Is there a bond in the 4pπ state of FH⁹⁺?

An electron in ℝ³ has H = −½Δ − 9/r_A − 1/r_B in atomic units, with A and B fixed R apart. In ξ = (r_A+r_B)/R and η = (r_B−r_A)/R, the level that becomes 4p in the united atom, 4pπ, has axial angular momentum m = 1, 2 nodes in ξ and no node in η. With its energy E(R), does W = E + 9/R have a well, or dip under its limit at infinite R?

Bounds are rounded outwards (lower ones down, upper ones up), with distances after "good to" rounded up. The percentage and the limit on t come from the printed numbers, and are rounded down.

At large R, 4pπ becomes A's n = 4 parabolic state with n₁ = 2, n₂ = 0, at −81/32. There W ≈ −81/32 + 8/R + 4/(3R²) − 8/(9R³) (uncertified), which repels at long range through the charges 1 and 8 of the fragments.

With E = −2p²/R², 2r_Ar_B(H−E) is the sum of X = −∂(ξ²−1)∂ + 1/(ξ²−1) + p²(ξ²−1) − 10Rξ on ξ > 1 and Y = −∂(1−η²)∂ + 1/(1−η²) + p²(1−η²) − 8Rη on |η| < 1. X's third eigenvalue α and Y's lowest β grow with p and cancel at the level, so 4pπ lies above a trial energy exactly when α + β > 0 there. On Laguerre and Legendre series, X and Y are diagonal plus a sum of squares. Dropping the squares beyond a cut gives exact floors under α and β, and zeroing the coefficients beyond it gives ceilings. At R = 30.7, cuts at N Laguerre and L Legendre terms give:
N | L | W ≥ | W ≤ | above −81/32?
4 | 10 | −3.102 | −2.012 | undecided
4 | 12 | −2.749 | −2.156 | undecided
4 | 14 | −2.463 | −2.229 | yes
4 | 16 | −2.320 | −2.257 | yes
4 | 18 | −2.280 | −2.266 | yes
4 | 20 | −2.271 | −2.268 | yes

By the virial theorem the product RE falls as R grows, with slope −⟨−½Δ⟩. So a floor under E at R keeps W ≥ −81/32 inwards as far as (RE + 9)/(−81/32). From R = 40:
E(40) ≥ −2.56, so RW ≥ 40×(−2.56) + 9 = −93.4, good to 36.9.
E(36.9) ≥ −2.56, so RW ≥ 36.9×(−2.56) + 9 = −85.464, good to 33.8.
E(33.8) ≥ −2.56, so RW ≥ 33.8×(−2.56) + 9 = −77.528, good to 30.7.
E(30.7) ≥ −2.57, so RW ≥ 30.7×(−2.57) + 9 = −69.899, good to 27.7.
E(27.7) ≥ −2.57, so RW ≥ 27.7×(−2.57) + 9 = −62.189, good to 24.6.
E(24.6) ≥ −2.57, so RW ≥ 24.6×(−2.57) + 9 = −54.222, good to 21.5.
E(21.5) ≥ −2.58, so RW ≥ 21.5×(−2.58) + 9 = −46.47, good to 18.4.
E(18.4) ≥ −2.59, so RW ≥ 18.4×(−2.59) + 9 = −38.656, good to 15.3.
E(15.3) ≥ −2.6, so RW ≥ 15.3×(−2.6) + 9 = −30.78, good to 12.2.
E(12.2) ≥ −2.61, so RW ≥ 12.2×(−2.61) + 9 = −22.842, good to 9.1.
E(9.1) ≥ −2.63, so RW ≥ 9.1×(−2.63) + 9 = −14.933, good to 5.9.
E(5.9) ≥ −2.67, so RW ≥ 5.9×(−2.67) + 9 = −6.753, good to 2.7.
E(2.7) ≥ −2.77, so RW ≥ 2.7×(−2.77) + 9 = 1.521, which isn't negative.
These 13 steps (0.1 s) prove W ≥ −81/32 for all R ≤ 40. They exclude neither a well above −81/32 nor one beyond 40. The 8/R alone would allow steps of 8/(81/32) ≈ 3.16; the first is 3.1, and the shortest but the last 3.

At R = 30.7, E ≤ −2.5624 lies at least 0.0311 under −81/32, which is at least 10.6% of the repulsion 9/30.7. Multiplying both charges by t and dividing R by t multiplies E by t² and the repulsion by t³, so 4pπ would dip under its limit for t < 0.106.